Closed-form bounds for a C₂₂H₁₆ hydrocarbon with four hexagons in the Hubbard model

The molecule is C₂₂H₁₆, with the SMILES c1ccc(-c2cccc3cccc(-c4ccccc4)c23)cc1. Its 22 carbons, numbered in that order, have one π orbital each, and the 25 bonds are 1–2–…–19, 21–22, 1–22, 4–21, 5–20, 9–20, 13–20 and 14–19. The Hamiltonian is H = −t Σ hᵢⱼ + U Σ nᵢ↑nᵢ↓, where hᵢⱼ = Σσ (c†ᵢσ cⱼσ + h.c.) hops along a bond. Here t = 1 and U = 2, so energies are in units of t.

We bracket E₀, the lowest energy of this finite lattice model with 22 π electrons, from the bond graph and its spectrum. Working figures are rounded, while bounds come from interval arithmetic.

Bounds are rounded outwards (lower ones down, upper ones up), and working figures to the nearest. Gaps and percentages come from the printed bounds, and a percentage after “at least” is rounded down.

The graph is bipartite, with the 11 atoms 1, 3, 5, 7, 9, 11, 13, 15, 17, 19 and 21 on one sublattice and 11 on the other, so by Lieb's theorem the ground state has spin 0. Its adjacency matrix A has no zero eigenvalues, and the eigenvalues are ±x, where y = x² solves y¹¹ − 25y¹⁰ + 266y⁹ − … − 144 = 0. So x = 2.4794, 2.1543, 2, 1.6504, 1.4770, 1.1878, 1 (three times), 0.8192 and 0.4736. Dropping the repulsion gives E₀ ≥ −2Σx ≥ −30.484.

Langer and Mattis's bound splits H − 11 by spin, into two copies of Tσ + 0.5Σsᵢ(nᵢσ − ½), where Tσ is one spin's hopping and sᵢ = 2nᵢ,−σ − 1 = ±1 is conserved. With s the diagonal matrix of those signs, each is at least −½tr√(A² + 0.25 − 0.5(As + sA)). Changing sign on one sublattice reverses only the last term, so by concavity it can be dropped:
E₀ ≥ 11 − tr√(A² + 0.25) ≈ 11 − 2(2.5293 + 2.2116 + 2.0616 + 1.7245 + 1.5593 + 1.2887 + 3×1.1180 + 0.9597 + 0.6887) = −21.7548, and the certified bound is E₀ ≥ −21.755.

Counting closed walks avoids the eigenvalues. From tr A² = 50, Jensen's inequality gives E₀ ≥ 11 − 22√(25/11 + 0.25) ≥ −23.943. The graph has 25 bonds, 34 two-bond paths, 48 three-bond paths, six three-armed stars and four 6-cycles, so tr A⁴ = 2×25 + 4×34 = 186 and tr A⁶ = 2×25 + 12×34 + 6×48 + 12×6 + 12×4 = 866. The Gauss rule with these moments of y = x² has nodes at the roots of 199y² − 1219y + 1088, 1.08456 and 5.04107, with weights 15.39324 and 6.60676. It can only overestimate √(y + 0.25), whose fourth derivative is negative, so E₀ ≥ −21.980, which recovers 90% of the 2.188 that Jensen lost.

From above, the free determinant has double occupancy 1/4 on each atom, so E₀ ≤ 11 − 2Σx ≤ −19.483.

The free determinant Φ can also be mixed with Σ(nᵢ↑ − ½)(nᵢ↓ − ½)Φ. Φ's bond orders pᵢⱼ = (sign A)ᵢⱼ are 0.659 (1–2), 0.678 (2–3), 0.614 (3–4), 0.384 (4–5), 0.663 (5–6), 0.523 (5–20), 0.620 (6–7), 0.714 (7–8), 0.551 (8–9) and 0.528 (9–20) up to symmetry. Before rounding, they have Σp⁴ = 3.9289 over all pairs and Σp³ = 5.9855 over bonds. By Wick's theorem the new state has norm² v = (22 + 2×3.9289)/16 = 1.8661, and lies (30.4834 + 2×5.9855)/(4v) = 5.6876 above Φ. This two-state mixture has about −19.4834 + 2.8438 − √(2.8438² + 4v), and gives E₀ ≤ −20.583.

With the two-state mixture, −21.755 ≤ E₀ ≤ −20.583, a gap of 5.7% of that state's binding energy from separate atoms. A matrix-product state of bond dimension 200 reaches −20.905, so at least 27% of that gap is on the upper side. Redoing the closed-form constructions at other U gives:

U | E₀ ≥ | ≤ free determinant | ≤ two-state mixture | gap to the best of these
0.25 | −29.147 | −29.108 | −29.128 | 0.065%
0.5 | −27.886 | −27.733 | −27.814 | 0.26%
1 | −25.584 | −24.983 | −25.294 | 1.1%
3 | −18.759 | −13.983 | −16.127 | 16%
4 | −16.386 | −8.483 | −11.799 | 39%